Second-order bounds on the mean square charge of Al in triplet AlAs

AlAs has a bond of 2.55 Å, with z pointing from Al to As. Ĥ is the Coulomb Hamiltonian of 8 electrons (38 more are frozen) in 8 orbitals: 10σ² 11σ² 12σ² 5π² of Hartree–Fock (ROHF) in cc-pVTZ, and the 3 virtual combinations closest to the STO-3G space. Its rounded integrals define a finite-basis problem, not the continuum one. Energies are in Eh, with totals counted from E(ROHF) = −2476.148 Eh. The spin-averaged Fock levels are 10σ −0.705 (91% on As), 11σ −0.424 (64% on Al), 12σ −0.271 (53% on Al), 5π −0.153 (96% on As), 6π 0.247 (96% on Al) and 13σ 0.367 (72% on Al). Percentages are uncertified weights of orbitals on atoms and, below, of vectors in excitations i → a of the ROHF determinant (only the largest are listed).

ψ is the lowest of 584 ³A₂ states (in C₂v), and A is the mean square charge of Al, (n − 3)², where n counts the electrons in its valence atomic orbitals. Operators are projected on these states. Atomic orbitals are the valence STO-3G functions, projected on the active orbitals and Löwdin-orthogonalized. Enclose ⟨A⟩ in ψ with a width quadratic in the error of the trial states φ: Ritz vectors in the Hartree–Fock determinant's Krylov spaces. A sharp floor under the second level may be used. Bounds are rounded outwards. Widths are taken from the printed bounds; other table entries, intermediate steps and diagnostics use unrounded values.

As exceptions, shares of the width and ratios quoted in the text come from the printed numbers. The bound s on the sine of φ's angle to ψ is rounded up.

On the ³A₂ states, verified factorizations give A₋ = 0 ≤ A ≤ A₊ = 16. The second ³A₂ level (83% 12σ² → 5π 6π), rounded down, is β = 0.231. A verified Cholesky factorization of Ĥ − β plus a rank-one term proves that only ψ lies below it (this step needs the whole matrix, and is not timed below). Let E and a be the means in φ, r = (Ĥ − E)φ, σ = ‖r‖ and f = (A − a)φ. By Temple and Eckart, the sine of φ's angle to ψ is at most s = σ/√(σ² + (β − E)²).

For x ⊥ φ, subtracting [Ĥ, |x⟩⟨φ| − |φ⟩⟨x|] from A leaves ⟨A⟩ unchanged since ψ is an eigenstate (the hypervirial theorem). In φ, the mean becomes a′ = a − 2⟨r, x⟩ and the spread ρ = ‖f − Kx‖, where K is Ĥ − E projected off φ. Splitting ψ along and across φ then puts ⟨A⟩ between a′ ∓ 2sρ + s²(A∓ − a′ ∓ 2σ‖x‖), and solving Kx ≈ f removes the term linear in s.

Krylov 6 has E = −0.0274 and σ = 0.005695, so s = 0.005695/√(0.005695² + 0.2584²) ≈ 0.0221. It has a = 0.52319, ‖f‖ = 0.5382 and ⟨r, f⟩ = 0.000402. On f, K has mean 0.95961 and root mean square 1.0141, so the best multiple is x = (0.95961/1.0141²) f = 0.933 f, with ρ = 0.5382×√(1 − (0.95961/1.0141)²) ≈ 0.174. With x minimizing ρ among m vectors f, Kf, …:
m | ms | ρ | ‖x‖ | a′ | 2sρ | lower | upper
0 | – | 0.538 | 0 | 0.52319 | 0.0237 | 0.499 | 0.555
1 | 2 | 0.174 | 0.502 | 0.52244 | 0.00767 | 0.514 | 0.538
2 | 6 | 0.123 | 0.566 | 0.52252 | 0.00541 | 0.516 | 0.536
4 | 10 | 0.0310 | 0.682 | 0.52246 | 0.00137 | 0.520 | 0.532
8 | 15 | 0.00326 | 0.700 | 0.52241 | 0.000144 | 0.5220 | 0.5301
16 | 22 | 4.62×10⁻⁵ | 0.700 | 0.52240 | 2.04×10⁻⁶ | 0.5221 | 0.5300

At m = 8 the bounds are 0.52241 − 0.000144 − 0.000486×(0.52 + 0.0080) and 0.52241 + 0.000144 + 0.000486×(15.48 + 0.0080). The two terms in ρ are then 3.6% of the width, against 85% at m = 0. The last x is 30% 12σ → 13σ, 13% 12σ² → 13σ² and 13% 12σ 5π → 6π 13σ, and its largest contributions to a′ − a are 0.00026 (11σ 12σ → 13σ²), −0.00019 (11σ² → 13σ²) and −0.00018 (10σ 11σ → 13σ²).

Diagonalization gives 0.52240, from which these errors are counted. Each row uses the first m within 15% of its best width, and the last column divides its width by 0.0883, the distance from ROHF's 0.6107 to the uncertified true 0.5224 (A₋ or A₊ marks a bound no better than that):
φ | dimension | σ | s | error of a | of the last a′ | width at m = 0 | m used | lower | upper | relative width
ROHF | 1 | 0.155 | 0.557 | 0.088 | −0.0052 | 6.1 | 1 | A₋ | 5.6 | 63
Krylov 2 | 2 | 0.0565 | 0.216 | 0.0044 | −0.00085 | 1.3 | 2 | 0.44 | 1.31 | 9.9
Krylov 4 | 4 | 0.0156 | 0.0602 | 0.00058 | −3.3×10⁻⁵ | 0.20 | 8 | 0.519 | 0.579 | 0.68
Krylov 6 | 6 | 0.00570 | 0.0221 | 0.00079 | 1.5×10⁻⁶ | 0.056 | 8 | 0.5220 | 0.5301 | 0.092
Krylov 8 | 8 | 0.00188 | 0.00727 | −0.00012 | −1.6×10⁻⁷ | 0.017 | 8 | 0.52233 | 0.52327 | 0.011

From Krylov 2 to Krylov 8, s falls 30-fold, the plain width 76-fold and the corrected one 930-fold. The ROHF value, 0.610683, is first excluded by Krylov 4, and Krylov 8 proves that correlation in this space lowers ⟨A⟩ by 0.08741 to 0.08836.

Changing Al–As from 2.55 Å, with new orbitals, Krylov 8 gives:
Al–As | ROHF | range | s | m | ρ | a′ | lower | upper
2.20 Å | 0.628 | [0, 16] | 0.0065 | 8 | 0.0027 | 0.54306 | 0.54300 | 0.54374
3.00 Å | 0.616 | [0, 16] | 0.012 | 16 | 9.5×10⁻⁵ | 0.5207 | 0.5206 | 0.5228
3.40 Å | 0.633 | [0, 16] | 0.017 | 16 | 0.00023 | 0.5278 | 0.5276 | 0.5320
4.10 Å | 0.667 | [0, 16] | 0.023 | 16 | 0.00038 | 0.5462 | 0.5459 | 0.5538